Exactly solvable pieces for the spin-3/2 Heisenberg model on the Union Jack lattice with centred triangles, J = (1, 2/3, 1/4, 1/4)

Spins 3/2 sit on the infinite Union Jack lattice with centred triangles. Its 2D cell has six sites (A, B, C1 to C4), and A(1,0) is A shifted by (1,0) cells. Each cell's 18 bonds form four symmetry classes:
class 1, J₁ = 1: A–A(1,0), A–A(0,1) (making a connected net)
class 2, J₂ = 2/3: A–B, A–B(1,0), A–B(0,−1), A–B(1,−1) (making a connected net)
class 3, J₃ = 1/4: A–C1, A–C1(1,0), A–C2, A–C2(1,0), A–C3, A–C3(0,−1), A–C4, A–C4(0,−1) (spokes, making a connected net)
class 4, J₄ = 1/4: B–C1(0,1), B–C2, B–C3, B–C4(−1,0) (spokes, making four-arm stars)
H = Σ J Sᵢ·Sⱼ counts each bond once, with ħ = 1. Bound the ground-state energy per site, e.

Decimal bounds are rounded outwards (lower ones down, upper ones up). Gaps and percentages come from the printed numbers.

Let cₖ be the mean of ⟨S·S⟩ over class k. The classes have 1/3, 2/3, 4/3 and 2/3 bonds per site, so e = (1/3)c₁ + (4/9)c₂ + (1/3)c₃ + (1/6)c₄. An operator inequality on a small piece, averaged over its symmetry copies, constrains c₁, c₂, c₃ and c₄ in any state. Minimizing e under such constraints gives a lower bound. A piece's sites are numbered as listed, and a sum of spins shares its letter with its quantum number.

Single bonds allow −15/4 ≤ c₁, c₂, c₃, c₄ ≤ 9/4, so e ≥ −115/24, with the optimum c = (−15/4, −15/4, −15/4, −15/4).

Stars.
(a) On the eight-arm star {A, B, A(1,0), A(−1,0), A(0,1), A(0,−1), B(1,0), B(0,−1), B(1,−1)}, K = S₂+…+S₉ and T = S₁+K give S₁·K = (1/2)T(T+1) − (1/2)K(K+1) − 15/8, with minimum −39/2 at (K, T) = (12, 21/2) (next −18 at (11, 19/2), then −33/2 at (10, 17/2)). Its bonds 1–3, 1–4, 1–5, 1–6 (class 1) and 1–2, 1–7, 1–8, 1–9 (class 2) give 4c₁ + 4c₂ ≥ −39/2, which the last optimum's −30 violates.
(b) The eight-arm star {B, A, C2, C3, A(−1,0), A(0,1), C1(0,1), C4(−1,0), A(−1,1)} has the levels of (a). Its bonds 1–2, 1–5, 1–6, 1–9 (class 2) and 1–3, 1–4, 1–7, 1–8 (class 4) give 4c₂ + 4c₄ ≥ −39/2, which the last optimum's −30 violates.
(c) On the twelve-arm star {A, C1, C2, C3, C4, A(1,0), A(−1,0), A(0,1), A(0,−1), C1(1,0), C2(1,0), C3(0,−1), C4(0,−1)}, K = S₂+…+S₁₃ and T = S₁+K give S₁·K = (1/2)T(T+1) − (1/2)K(K+1) − 15/8, with minimum −57/2 at (K, T) = (18, 33/2) (next −27 at (17, 31/2), then −51/2 at (16, 29/2)). Its four class-1 and eight class-3 bonds give 4c₁ + 8c₃ ≥ −57/2, which the last optimum's −45 violates.
(d) On the 16-arm star {A, B, C1, C2, C3, C4, A(1,0), A(−1,0), A(0,1), A(0,−1), B(1,0), B(0,−1), C1(1,0), C2(1,0), C3(0,−1), C4(0,−1), B(1,−1)}, K = S₂+…+S₁₇ and T = S₁+K give S₁·K = (1/2)T(T+1) − (1/2)K(K+1) − 15/8, with minimum −75/2 at (K, T) = (24, 45/2) (next −36 at (23, 43/2), then −69/2 at (22, 41/2)). Its four class-1, four class-2 and eight class-3 bonds give 4c₁ + 4c₂ + 8c₃ ≥ −75/2, which the last optimum's −60 violates.
By (a), (b), (c) and (d), e = (1/24)(4c₁ + 4c₂) + (1/24)(4c₂ + 4c₄) + (1/72)(4c₁ + 8c₃) + (1/36)(4c₁ + 4c₂ + 8c₃) ≥ −13/16 − 13/16 − 19/48 − 25/24 = −49/16, now at c = (−21/8, −9/4, −9/4, −21/8).

Simplices.
(e) On the triangle {A, B, A(0,1)}, T = S₁+S₂+S₃ gives S₁·S₂ + S₁·S₃ + S₂·S₃ = (1/2)T(T+1) − 45/8, with minimum −21/4 at T = 1/2 (next −15/4 at 3/2, then −5/4 at 5/2). Its bonds 1–3 (class 1) and 1–2, 2–3 (class 2) give c₁ + 2c₂ ≥ −21/4, which the last optimum's −57/8 violates.
(f) On the tetrahedron {A, B, C3, A(0,1)}, T = S₁+S₂+S₃+S₄ gives S₁·S₂ + S₁·S₃ + S₁·S₄ + S₂·S₃ + S₂·S₄ + S₃·S₄ = (1/2)T(T+1) − 15/2, with minimum −15/2 at T = 0 (next −13/2 at 1, then −9/2 at 2). Its bonds 1–4 (class 1), 1–2, 2–4 (class 2), 1–3, 3–4 (class 3) and 2–3 (class 4) give c₁ + 2c₂ + 2c₃ + c₄ ≥ −15/2, which the last optimum's −57/4 violates.
The new optimum also rests on a piece of an earlier kind.
(g) On the four-arm star {A, A(1,0), A(−1,0), A(0,1), A(0,−1)}, K = S₂+S₃+S₄+S₅ and T = S₁+K give S₁·K = (1/2)T(T+1) − (1/2)K(K+1) − 15/8, with minimum −21/2 at (K, T) = (6, 9/2) (next −9 at (5, 7/2), then −15/2 at (4, 5/2)). Its four bonds of class 1 give 4c₁ ≥ −21/2, which the last optimum's −21/2 just meets.
By (g), (e) and (f), e = (1/36)(4c₁) + (1/18)(c₁ + 2c₂) + (1/6)(c₁ + 2c₂ + 2c₃ + c₄) ≥ −7/24 − 7/24 − 5/4 = −11/6, now at c = (−21/8, −21/16, −21/16, 3/8).

Complete multipartite pieces.
(h) On the square pyramid {B, A, A(−1,1), A(−1,0), A(0,1)}, K = S₂+S₃, L = S₄+S₅ and T = S₁+K+L give S₁·K + S₁·L + K·L = (1/2)T(T+1) − (1/2)L(L+1) − (1/2)K(K+1) − 15/8, with minimum −27/2 at (K, L, T) = (3, 3, 1/2) (next −12 at (3, 3, 3/2)). Its bonds 2–4, 2–5, 3–4, 3–5 (class 1) and 1–2, 1–3, 1–4, 1–5 (class 2) give 4c₁ + 4c₂ ≥ −27/2, which the last optimum's −63/4 violates.
By (g), (f) and (h), e = (1/72)(4c₁) + (1/6)(c₁ + 2c₂ + 2c₃ + c₄) + (1/36)(4c₁ + 4c₂) ≥ −7/48 − 5/4 − 3/8 = −85/48, now at c = (−21/8, −3/4, −21/16, −3/4).

Pieces with weighted inner bonds.
(i) On the 6-site piece {A, B, C2, A(−1,0), C3, A(0,1)}, K = S₁+S₂, L = S₃+S₄, M = S₅+S₆, N = L+M and T = K+N give 2K·N + 2S₅·S₆ + 2S₃·S₄ + 3S₁·S₂ = T(T+1) − N(N+1) + M(M+1) + L(L+1) + (1/2)K(K+1) − 105/4, with minimum −105/4 at (K, L, M, N, T) = (0, 0, 0, 0, 0), (3, 2, 2, 4, 1), (3, 2, 3, 5, 2) and (3, 3, 3, 6, 3) (next −101/4), up to swapping like groups of sites. Its two class-1, three class-2, four class-3 and two class-4 bonds, counted with their weights, give 4c₁ + 7c₂ + 8c₃ + 4c₄ ≥ −105/4, which the last optimum's −117/4 violates.
By (g), (h) and (i), e = (1/288)(4c₁) + (11/288)(4c₁ + 4c₂) + (1/24)(4c₁ + 7c₂ + 8c₃ + 4c₄) ≥ −7/192 − 33/64 − 35/32 = −79/48, now at c = (−21/8, −3/4, −9/64, −75/32).

Trial states give upper bounds.
Put C2 and C3 down and A, B, C1 and C4 up, reversing with each step along the first or second axis. Then 2 of 2, 2 of 4, 4 of 8 and 4 of 4 bonds are antiparallel, so c = (−9/4, 0, 0, −9/4) and e ≤ −9/8 = −1.125.
On each antiparallel bond of class 1, 2 or 4, with i up and j down, now apply exp(−2iθ SˣᵢSʸⱼ), and write s = sin θ, u = cos θ. These gates commute, and a partner of spin S shortens a site's mean spin by u^(2S). Summing 2S over a site's partners gives m = 18 (A, B) and 3 (C1, C2, C3, C4). With g = uᵐ⁻¹, a gated bond's ⟨S·S⟩ is multiplied by gᵢgⱼ + s(gᵢ + gⱼ), and any other's by u^(2S) for each partner that its ends don't share:
  c₁ = −(9/4)u³⁴ − (9/2)su¹⁷
  c₂ = (9/8)u²⁴ − (9/8)u³⁴ − (9/4)su¹⁷
  c₃ = (9/8)u¹⁵ − (9/8)u²¹
  c₄ = −(9/4)u¹⁹ − (9/4)su² − (9/4)su¹⁷
At s = 0.08, c ≈ (−2.35822, −0.13753, 0.02045, −2.46615) and e ≤ −1.2514.

Each row keeps the pieces above it, except in the last column. Gaps run from the exact fractions above to the −1.2514 of the gated state, relative to its magnitude.
pieces added | inequalities kept for these pieces (the strongest for each left side) | e ≥ | gap | e ≥ from these and single bonds
single bonds | 8 | −4.7917 | 283% | −4.7917
stars | 17 | −3.0625 | 145% | −3.0625
simplices | 4 | −1.8334 | 47% | −1.9584
complete multipartite pieces | 12 | −1.7709 | 42% | −2.8750
pieces with weighted inner bonds | 420 | −1.6459 | 32% | −1.6525
The last column also rests on:
  2c₃ + 2c₄ ≥ −12, from equal weights on the square {A, B, C2, C3} (opposite corners first)
  2c₂ + 4c₃ ≥ −33/2, from equal weights on the complete bipartite graph of 2 + 3 sites {A, A(1,0), B(1,0), C1(1,0), C2(1,0)}
  4c₂ + 4c₃ ≥ −21, from equal weights on the complete bipartite graph of 2 + 4 sites {A, A(1,0), B(1,0), C1(1,0), C2(1,0), B(1,−1)}
  20c₁ + 8c₂ ≥ −60, from weights 5 (2–4, 2–5, 3–4, 3–5) and 2 (1–2, 1–3, 1–4, 1–5) on the square pyramid {B, A, A(−1,1), A(−1,0), A(0,1)}
  8c₁ + 12c₂ ≥ −30, from weights 2 (1–2, 1–3, 1–4, 1–5, 1–6, 1–7, 1–8, 1–9) and 1 (2–3, 4–5, 6–7, 8–9) on the four-triangle windmill {A, B, A(−1,0), A(1,0), B(1,−1), A(0,1), B(1,0), A(0,−1), B(0,−1)}
  for simplices, e = (1/9)c₁ + (1/18)(c₁ + 2c₂) + (1/6)(c₁ + 2c₂ + 2c₃ + c₄) ≥ −5/12 − 7/24 − 5/4 = −47/24
  for complete multipartite pieces, e = (1/12)(2c₃ + 2c₄) + (1/36)(2c₂ + 4c₃) + (1/12)(4c₁ + 4c₂) + (1/72)(4c₂ + 4c₃) ≥ −1 − 11/24 − 9/8 − 7/24 = −23/8
  for pieces with weighted inner bonds, e = (7/1584)(20c₁ + 8c₂) + (1/24)(4c₁ + 7c₂ + 8c₃ + 4c₄) + (31/3168)(8c₁ + 12c₂) ≥ −35/132 − 35/32 − 155/528 = −1745/1056
Of the inequalities kept in all rows together, 439 aren't printed above, as no bound in the table needs them.

So −1.6459 ≤ e ≤ −1.2514. The gated state leaves slack 1.0671 in (g), 3.5170 in (h) and 6.1534 in (i). Multiplied by 1/288, 11/288 and 1/24, that is 1%, 34% and 65% of the gap of 0.3945. With e ≤ −1.2514, single bonds and the lettered inequalities force c₁ ≥ −2.625; c₂ ≤ 1.832; −3.532 ≤ c₃ ≤ 1.871.